Magnetization steps of spins 1/2 on a 12-site fragment of the honeycomb lattice

All 12 sites have spin s = 1/2. H = Σ J Sᵢ·Sⱼ over 12 bonds:
J = 1 on 1–5, 2–3, 2–6, 3–7, 4–8, 5–6, 5–9, 6–10, 7–8, 7–11, 8–12, 10–11
Bound the lowest energy E(S) of each total spin. With M the total Sᶻ, which M are provably the ground state's in H − hM?

Bounds on E(S) are rounded outwards (lower ones down, upper ones up), and the largest ε is rounded up. Gaps, steps and percentages come from the printed numbers.

The polarized state has E(6) = 12×0.25 = 3. A magnon Σ uᵢS⁻ᵢ lowers this by ε if εuᵢ = Σⱼ J sⱼ(uᵢ − uⱼ). Here Σⱼ J sⱼ is 0.5 on {1,4,9,12}, 1 on {2,3,10,11} and 1.5 on {5,6,7,8}, which leads to ε(ε − 1/2)³(ε − 3/2)²(ε² − (5/2)ε + 1/2)(ε⁴ − 5ε³ + (31/4)ε² − (15/4)ε + 1/4) = 0. The largest ε is the top root of ε⁴ − 5ε³ + (31/4)ε² − (15/4)ε + 1/4, just under 2.4212. Magnons are bosons whose hard cores and SᶻSᶻ repulsion (J > 0) only raise the energy, so E(6 − k) ≥ 3 − 2.4212k, and ε is the saturation field.

For S = 4, split H − 2.5M into solvable pieces, whose minima add up to a lower bound. S(A) sums the spins on the sites A, and a ⊗ b → c gives the sizes of two spins and of their sum. M′ is a piece's own M:
  S₂·S₃ − M′ is least at 1/2 ⊗ 1/2 → 0: −0.75 − 1×0 = −0.75; likewise S₁₀·S₁₁
  S₅·S₆ − M′ is least at 1/2 ⊗ 1/2 → 0: −0.75 − 1×0 = −0.75; likewise S₇·S₈
  S₅·S(1,9) − 1.5M′ is least at 1/2 ⊗ 1 → 1/2: −1 − 1.5×(1/2) = −1.75; likewise S₈·S(4,12)
  S₆·S(2,10) − 1.5M′ is least at 1/2 ⊗ 1 → 1/2: −1 − 1.5×(1/2) = −1.75; likewise S₇·S(3,11)
The pieces' fields total 1.5 on 1, 4, 9, 12; 1.5 + 1 = 2.5 on 2, 3, 5, 6, 7, 8, 10, 11. The field missing on single spins costs at most 4×1×(1/2) = 2. The sum is −2×0.75 − 2×0.75 − 2×1.75 − 2×1.75 − 2 = −12, so at M = S, E(S) ≥ −12 + 2.5S.

A moment bound minimizes ⟨H⟩ requiring only ⟨O†O⟩ ≥ 0 for spin polynomials O of a given degree (at degree 3, scalars and vectors on connected sites), and that S² acts as S(S+1) in the moments used. From degree 2 it also uses two facts about a sector's lowest state: ⟨[H, Sᵢ·Sⱼ×Sₖ]⟩ = 0, and ⟨[O, [H, O]]⟩ ≥ 0 for O = Σ c Sᵢ·Sⱼ. At S = 4 the sizes are 19 (<0.1 s), 261 (0.2 s) and 403 (0.4 s) moments. Certified bounds on E(S), with the pieces retuned for each S:
S | multiplets | magnons ≥ | pieces ≥ | degree 1 ≥ | degree 2 ≥ | degree 3 ≥ | trial ≤
5 | 11 | 0.578 | 0.500 | −5.349 | 0.578 | 0.578 | 0.579
4 | 54 | −1.843 | −2.000 | −6.890 | −1.726 | −1.702 | −1.693
3 | 154 | −4.264 | −4.143 | −7.976 | −3.298 | −3.218 | −3.173
2 | 275 | −6.685 | −5.364 | −8.605 | −4.526 | −4.485 | −4.469
1 | 297 | −9.106 | −5.500 | −8.892 | −5.012 | −5.001 | −4.996
0 | 132 | −11.528 | −5.500 | −9.001 | −5.038 | −5.028 | −5.026

Relative to the spectrum's width, about 3 + 5.026 = 8.026, the worst gaps to the trial energies are 81% for magnons (at S = 0), 12% for pieces (at S = 3), 74% for degree 1 (at S = 5), 1.6% for degree 2 (at S = 3) and 0.56% for degree 3 (at S = 3).

M = S is lowest wherever its trial energy − hS is below the lower bound − hS′ of every other spin S′. That proves these steps below saturation:
  M = 0 between h = 0 and −5.001 + 5.026 = 0.025
  M = 1 between h = −4.996 + 5.028 = 0.032 and −4.485 + 4.996 = 0.511
  M = 2 between h = −4.469 + 5.001 = 0.532 and −3.218 + 4.469 = 1.251
  M = 3 between h = −3.173 + 4.485 = 1.312 and −1.702 + 3.173 = 1.471
  M = 4 between h = −1.693 + 3.218 = 1.525 and 0.578 + 1.693 = 2.271
  M = 5 between h = 0.579 + 1.702 = 2.281 and 3 − 0.579 = 2.421
The widest of these, at 2/3 of the full M, spans 31% of the saturation field. The graph is bipartite, so Lieb–Mattis gives S = 0 at h = 0 without any numerics.